Seven strictly correlated electrons in a row of four Gaussian dots

On a continuous line, the density ρ is a sum of normalized peaks, with weights 2 for exp(−0.25x²), 2 for exp(−(x − 2)²), 1 for exp(−2(x − 4)²) and 2 for exp(−(x − 7)²). Pairs at distance d repel with w = 1/(d + 1). V is the least mean repulsion of any plan, a joint distribution of the seven positions with density ρ.

Bounds on the repulsion are rounded outwards (lower ones down, upper ones up). Gaps come from the printed numbers.

Let N(x) be the mean number to the left of x. For falling, convex w, Seidl's plan is optimal (Colombo, De Pascale and Di Marino): draw t uniformly from (0, 1), and put the electrons where N(x) = t, t + 1, t + 2, t + 3, t + 4, t + 5 and t + 6. It keeps the count in every interval as steady as whole numbers allow. Here the electrons' territories meet at x = −0.01, 1.33, 2.12, 3.31, 5.17 and 7.00.

To bound its energy, cut t into K equal slices. Since w is convex, a pair's mean repulsion in a slice is at least w at its mean distance (Jensen), and at most the chord of w there, drawn across all distances that the positions' ranges allow (w at the least, if they are unbounded). For K = 5, with the chords from unrounded positions:
t | ranges of the positions | mean positions | repulsion ≥ | ≤
0 to 0.2 | −∞ to −1.81, −0.01 to 0.33, 1.33 to 1.51, 2.12 to 2.28, 3.31 to 3.63, 5.17 to 6.09, 7.00 to 7.18 | −2.482, 0.160, 1.422, 2.198, 3.478, 5.778, 7.089 | 5.287 | 5.540
0.2 to 0.4 | −1.81 to −1.19, 0.33 to 0.63, 1.51 to 1.67, 2.28 to 2.46, 3.63 to 3.89, 6.09 to 6.40, 7.18 to 7.37 | −1.48, 0.48, 1.59, 2.37, 3.76, 6.26, 7.27 | 5.497 | 5.542
0.4 to 0.6 | −1.19 to −0.74, 0.63 to 0.91, 1.67 to 1.82, 2.46 to 2.67, 3.89 to 4.13, 6.40 to 6.63, 7.37 to 7.60 | −0.958, 0.774, 1.744, 2.558, 4.012, 6.521, 7.479 | 5.606 | 5.646
0.6 to 0.8 | −0.74 to −0.36, 0.91 to 1.14, 1.82 to 1.97, 2.67 to 2.95, 4.13 to 4.42, 6.63 to 6.82, 7.60 to 7.91 | −0.547, 1.024, 1.894, 2.800, 4.271, 6.727, 7.739 | 5.643 | 5.688
0.8 to 1 | −0.36 to −0.01, 1.14 to 1.33, 1.97 to 2.12, 2.95 to 3.31, 4.42 to 5.17, 6.82 to 7.00, 7.91 to ∞ | −0.182, 1.237, 2.043, 3.124, 4.685, 6.911, 8.241 | 5.541 | 5.779

Averaging over the slices, with the last upper bound standing for V in gap/V:
K | V ≥ | V ≤ | gap/V | time
1 | 5.48 | 8.29 | 51% | 0.02 s
2 | 5.50 | 6.15 | 12% | 0.04 s
5 | 5.5148 | 5.6390 | 2.2% | 0.07 s
20 | 5.5192 | 5.5322 | 0.24% | 0.3 s
100 | 5.51985 | 5.52113 | 0.023% | 1 s
500 | 5.519912 | 5.520075 | 0.0030% | 7 s

The dual certificate is the Kantorovich potential u, whose slope at x is the leftward force from the other electrons when one is at x. With u(−∞) = 0, uncertified and from unrounded positions:
x | ρ | N(x) | the others | u′ | u
−3 | 0.059 | 0.034 | 0.0, 1.4, 2.1, 3.4, 5.5, 7.0 | 0.16 | 0.94
−2 | 0.21 | 0.157 | 0.3, 1.5, 2.2, 3.6, 6.0, 7.1 | 0.23 | 1.13
−1 | 0.44 | 0.480 | 0.7, 1.7, 2.5, 4.0, 6.5, 7.5 | 0.31 | 1.39
0 | 0.58 | 1.005 | −4.0, 1.3, 2.1, 3.3, 5.2, 7.0 | 0.34 | 1.74
1 | 0.85 | 1.678 | −0.6, 1.9, 2.8, 4.2, 6.7, 7.7 | 0.36 | 2.07
2 | 1.3 | 2.843 | −0.3, 1.2, 3.0, 4.5, 6.9, 8.0 | −0.02 | 2.29
3 | 0.58 | 3.832 | −0.3, 1.2, 2.0, 4.5, 6.8, 8.0 | −0.19 | 2.08
4 | 0.83 | 4.491 | −1.0, 0.8, 1.7, 2.5, 6.5, 7.5 | −0.21 | 1.87
5 | 0.13 | 4.981 | 0.0, 1.3, 2.1, 3.3, 7.0, 8.7 | −0.12 | 1.69
6 | 0.42 | 5.157 | −2.0, 0.3, 1.5, 2.2, 3.6, 7.1 | 0.02 | 1.63
8 | 0.42 | 6.843 | −0.3, 1.2, 2.0, 3.0, 4.5, 6.9 | −0.34 | 1.31

Moving the peaks, with their shapes fixed (K = 200):
centres | V ≥ | V ≤
0, 1, 2, 3.5 | 7.80299 | 7.80367
0, 1.5, 3, 5.25 | 6.43510 | 6.43567
0, 3, 6, 10.5 | 4.36786 | 4.36841
0, 4, 8, 14 | 3.68049 | 3.68112